The spin of six strongly repelling electrons on a seven-site cluster with nine bonds

The seven sites have one orbital each, and the nine bonds are 1–2–3–4–5, 6–7, 1–3, 2–5, 3–6 and 3–7. The Hamiltonian is H = −t Σ hᵢⱼ + U Σ nᵢ↑nᵢ↓, where hᵢⱼ = Σσ (c†ᵢσ cⱼσ + h.c.) hops along a bond. Here t = 1, so energies are in units of t.

This finite Hubbard model holds six electrons, and E(S) is its lowest energy with total spin S. Which spin does the ground state have at large U, and from which U on can that be proved?

Each U that suffices for the proof is rounded up, as are bounds marked ≤. Ratios come from the printed numbers.

The one-electron levels are −2.86455, −1.30880, −0.63702, 0.28808, 1, 1.31993 and 2.20236. The fully polarized state fills the lowest six, for an energy of −2.2024 at any U. There is one hole, and the product of the matrix elements −t is negative around the loop through sites 1, 2 and 3, so Nagaoka's sign condition fails. Let T be the hopping, P project on states with no doubly occupied site, and Q = 1 − P. At U = ∞ only PTP is left.

S | multiplets in P | in Q | lowest of T | lowest of PTP
0 | 35 | 455 | −9.6207 | −2.7614
1 | 63 | 525 | −8.6956 | −2.8369
2 | 35 | 105 | −6.3868 | −2.6178
3 | 7 | 0 | −2.2024 | −2.2024

The triplet wins at U = ∞, and since that state feels no repulsion, its energy E* ≈ −2.8369 is an upper bound at every U. For another spin, let γ be the height of PTP above E*, and κ the depth of T below E*, so that Q(H − E*)Q ≥ U − κ. With B = QTP, the Schur complement shows that this spin lies above E* once U > κ + ‖B(PTP − E*)⁻¹B†‖, and more crudely once U > κ + ‖B‖²/γ. For S = 0 the crude value is about 6.7838 + 21.61/0.0755. Keeping all of QHQ gives the exact U at which the spin passes E*. Each value is rounded up and verified (0.1 s in all), and covers every larger U. S = 3 has no states in Q, and stays above E*.

S | κ | γ | ‖B‖² | U that suffices: crude | with the resolvent | with all of QHQ
0 | 6.7838 | 0.0755 | 21.61 | 294 | 270 | 262
2 | 3.5499 | 0.2191 | 13.45 | 65.0 | 50.4 | 45.6

So the ground state is a triplet for every U ≥ 262. The crude test asks for 1.12 times that, and the resolvent for 1.03 times. The triplet's own energy is lower at finite U, and an upper bound found at one U holds for all smaller U. Using it in place of E* extends the proof a step at a time.

from U | E(1) ≤ | first other spin to reach it | proved down to U
262 | −2.8979 | 0 | 145
145 | −2.9472 | 0 | 106
106 | −2.9877 | 0 | 87
87 | −3.0206 | 0 | 75.9
75.9 | −3.0474 | 0 | 68.7
68.7 | −3.0693 | 0 | 63.8
63.8 | −3.0871 | 0 | 60.3
60.3 | −3.1015 | 0 | 57.7

Together these prove S = 1 for all U ≥ 57.7, where we stop. Uncertified values of E(S) − E*, for the spins that depend on U, are:

U | S = 0 | S = 1 | S = 2
10 | −1.701 | −1.483 | −0.743
20 | −0.876 | −0.782 | −0.280
50 | −0.316 | −0.319 | 0.020
100 | −0.121 | −0.160 | 0.120
200 | −0.023 | −0.080 | 0.170
500 | 0.036 | −0.032 | 0.199
1000 | 0.056 | −0.016 | 0.209

Other electron numbers N < 7 go the same way.

N | E* | other S | κ | γ | ‖B‖² | U with the resolvent | with all of QHQ
2 | −4.5702 (S = 0) | 1 | −0.3969 | 0.3969 | 0.00 | 0 | 0
3 | −5.2725 (S = 1/2) | 3/2 | −0.4621 | 0.4621 | 0.00 | 0 | 0
4 | −5.0051 (S = 1) | 0 | 3.3416 | 0.0855 | 18.61 | 144 | 138
4 | the same | 2 | −0.4828 | 0.4828 | 0.00 | 0 | 0
5 | −4.2133 (S = 1/2) | 3/2 | 3.1735 | 0.0825 | 13.85 | 132 | 128
5 | the same | 5/2 | −0.6910 | 0.6910 | 0.00 | 0 | 0